The spectral gap from a supersymmetric partner

(a) On the line let W = x³ + x/4 + 1/4 and H₋ = −d²/dx² + W² − W′. Its gap Δ is the slowest relaxation rate of the diffusion dX = −2W(X)dt + √2·dB. Bound Δ.
(b) As in (a), with W = x³ + x/4 + 1.

Bounds are rounded outwards (lower ones down, upper ones up). Percentages come from the rounded numbers as printed.

(a) With Q = d/dx + W, H₋ = Q†Q annihilates the normalizable exp(−∫W). QQ† has the same spectrum without that zero, so Δ is the lowest level of H = QQ† = −d²/dx² + V, with V = W² + W′. Here V = x⁶ + x⁴/2 + x³/2 + 49x²/16 + x/8 + 5/16.

As H = H₋ + 2W′ and
  2W′ − 1/2 = 6x² ≥ 0
the Bakry–Émery bound is Δ ≥ 1/2 = 0.5.

For real w(x), integrating ‖ψ′ + wψ‖² by parts gives H = A†A + U, with A = d/dx + w and U = V + w′ − w². As A†A ≥ 0, Δ ≥ inf U, and a number lies under U if the difference can be written with no negative term.

With w = ax, U = x⁶ + x⁴/2 + x³/2 + (49/16 − a²)x² + x/8 + a + 5/16, and inf U is largest near a = 1.75. For w = 5x/3,
  w′ = 5/3 and w² = 25x²/9
  U = x⁶ + x⁴/2 + x³/2 + 41x²/144 + x/8 + 95/48
  U − 39/20 = (15/112)(x + 7/15)² + (63/152)x²(x + 38/63)² + x⁶ + 13x⁴/152 ≥ 0
so Δ ≥ 39/20 = 1.95.

With w = bx³ + ax, U = (1 − b²)x⁶ + (1/2 − 2ab)x⁴ + x³/2 + (−a² + 3b + 49/16)x² + x/8 + a + 5/16, and inf U is largest near a = 1.85 and b = 0.404. For w = x³/3 + 11x/6,
  w′ = x² + 11/6 and w² = x⁶/9 + 11x⁴/9 + 121x²/36
  U = 8x⁶/9 − 13x⁴/18 + x³/2 + 101x²/144 + x/8 + 103/48
  U − 17/8 = (3/16)(x + 1/3)² + (8/9)x²(x² − 3/5)² + (31/90)x²(x + 45/62)² + 347x²/27900 ≥ 0
so Δ ≥ 17/8 = 2.125.

With w = kx³ + bx + a, U = (1 − k²)x⁶ + (1/2 − 2bk)x⁴ + (1/2 − 2ak)x³ + (−b² + 3k + 49/16)x² + (1/8 − 2ab)x − a² + b + 5/16, and inf U is largest near a = 0.0852, b = 1.96 and k = 0.386. For w = 11x³/25 + 49x/25 + 1/10,
  w′ = 33x²/25 + 49/25 and w² = 121x⁶/625 + 1078x⁴/625 + 11x³/125 + 2401x²/625 + 49x/125 + 1/100
  U = 504x⁶/625 − 1531x⁴/1250 + 103x³/250 + 5409x²/10000 − 267x/1000 + 181/80
  U − 111/50 = (x + 1)²[(x − 1/4)²[(504/625)(x − 3/4)² + 2713/57500] + (2209/57500)(x − 93/188)²] + (169/5000)(x + 3/13)² ≥ 0
so Δ ≥ 111/50 = 2.22.

No orthogonality is needed for an upper bound on the partner. Take ψ = φ = e^(−5x²/4), so that ψ′/φ = −5x/2. Averaging over the normalized φ², x is Gaussian with mean 0 and variance 1/5, so ⟨x⟩ = 0, ⟨x²⟩ = 1/5, ⟨x³⟩ = 0, ⟨x⁴⟩ = 3/25 and ⟨x⁶⟩ = 3/25. Then
  kinetic = ⟨25x²/4⟩ = 5/4
  potential = ⟨x⁶ + x⁴/2 + x³/2 + 49x²/16 + x/8 + 5/16⟩ = 3/25 + 3/50 + 49/80 + 5/16 = 221/200
and Δ ≤ 5/4 + 221/200 = 471/200 = 2.355.

So 2.220 ≤ Δ ≤ 2.355, a gap of 5.8% of Δ itself. Numerically (uncertified) Δ ≈ 2.3216. On the same scale the lower bounds 0.500, 1.950, 2.125 and 2.220 miss it by 78%, 16%, 8.5% and 4.4%, and the upper by 1.4%.

(b) Here V = x⁶ + x⁴/2 + 2x³ + 49x²/16 + x/2 + 5/4.

As H = H₋ + 2W′ and
  2W′ − 1/2 = 6x² ≥ 0
the Bakry–Émery bound is Δ ≥ 1/2 = 0.5.

With w = ax, U = x⁶ + x⁴/2 + 2x³ + (49/16 − a²)x² + x/2 + a + 5/4, and inf U is largest near a = 1.28. For w = 4x/3,
  w′ = 4/3 and w² = 16x²/9
  U = x⁶ + x⁴/2 + 2x³ + 185x²/144 + x/2 + 31/12
  U − 7/3 = x⁶ + x⁴/2 + 2x³ + 185x²/144 + x/2 + 1/4 = (1/4)(x + 1)² + x²(x + 3/4)²[(x − 3/4)² + 9/8] + (1/2)x²(x + 5/16)² + 169x²/4608 ≥ 0
so Δ ≥ 7/3 > 2.33.

With w = bx + a, U = x⁶ + x⁴/2 + 2x³ + (49/16 − b²)x² + (1/2 − 2ab)x − a² + b + 5/4, and inf U is largest near a = 0.296 and b = 1.73. For w = 27x/16 + 9/32,
  w′ = 27/16 and w² = 729x²/256 + 243x/256 + 81/1024
  U = x⁶ + x⁴/2 + 2x³ + 55x²/256 − 115x/256 + 2927/1024
  U − 11/4 = (x − 1/4)²[(x + 3/4)²[(x − 1/2)² + 1/2] + (7/8)(x + 1)²] + (7/256)(x + 1)² + x²/256 ≥ 0
so Δ ≥ 11/4 = 2.75.

Take ψ = φ = e^(−9(x + 1/6)²/8), so that ψ′/φ = −9x/4 − 3/8. Averaging over the normalized φ², x is Gaussian with mean −1/6 and variance 2/9, so ⟨x⟩ = −1/6, ⟨x²⟩ = 1/4, ⟨x³⟩ = −25/216, ⟨x⁴⟩ = 241/1296 and ⟨x⁶⟩ = 10681/46656. Then
  kinetic = ⟨81x²/16 + 27x/16 + 9/64⟩ = 81/64 − 9/32 + 9/64 = 9/8
  potential = ⟨x⁶ + x⁴/2 + 2x³ + 49x²/16 + x/2 + 5/4⟩ = 10681/46656 + 241/2592 − 25/108 + 49/64 − 1/12 + 5/4 = 23593/11664
and Δ ≤ 9/8 + 23593/11664 = 36715/11664 < 3.15.

So 2.75 ≤ Δ ≤ 3.15, a gap of 13% of Δ itself. Numerically (uncertified) Δ ≈ 3.116. On the same scale the lower bounds 0.50, 2.33 and 2.75 miss it by 84%, 25% and 12%, and the upper by 1.1%.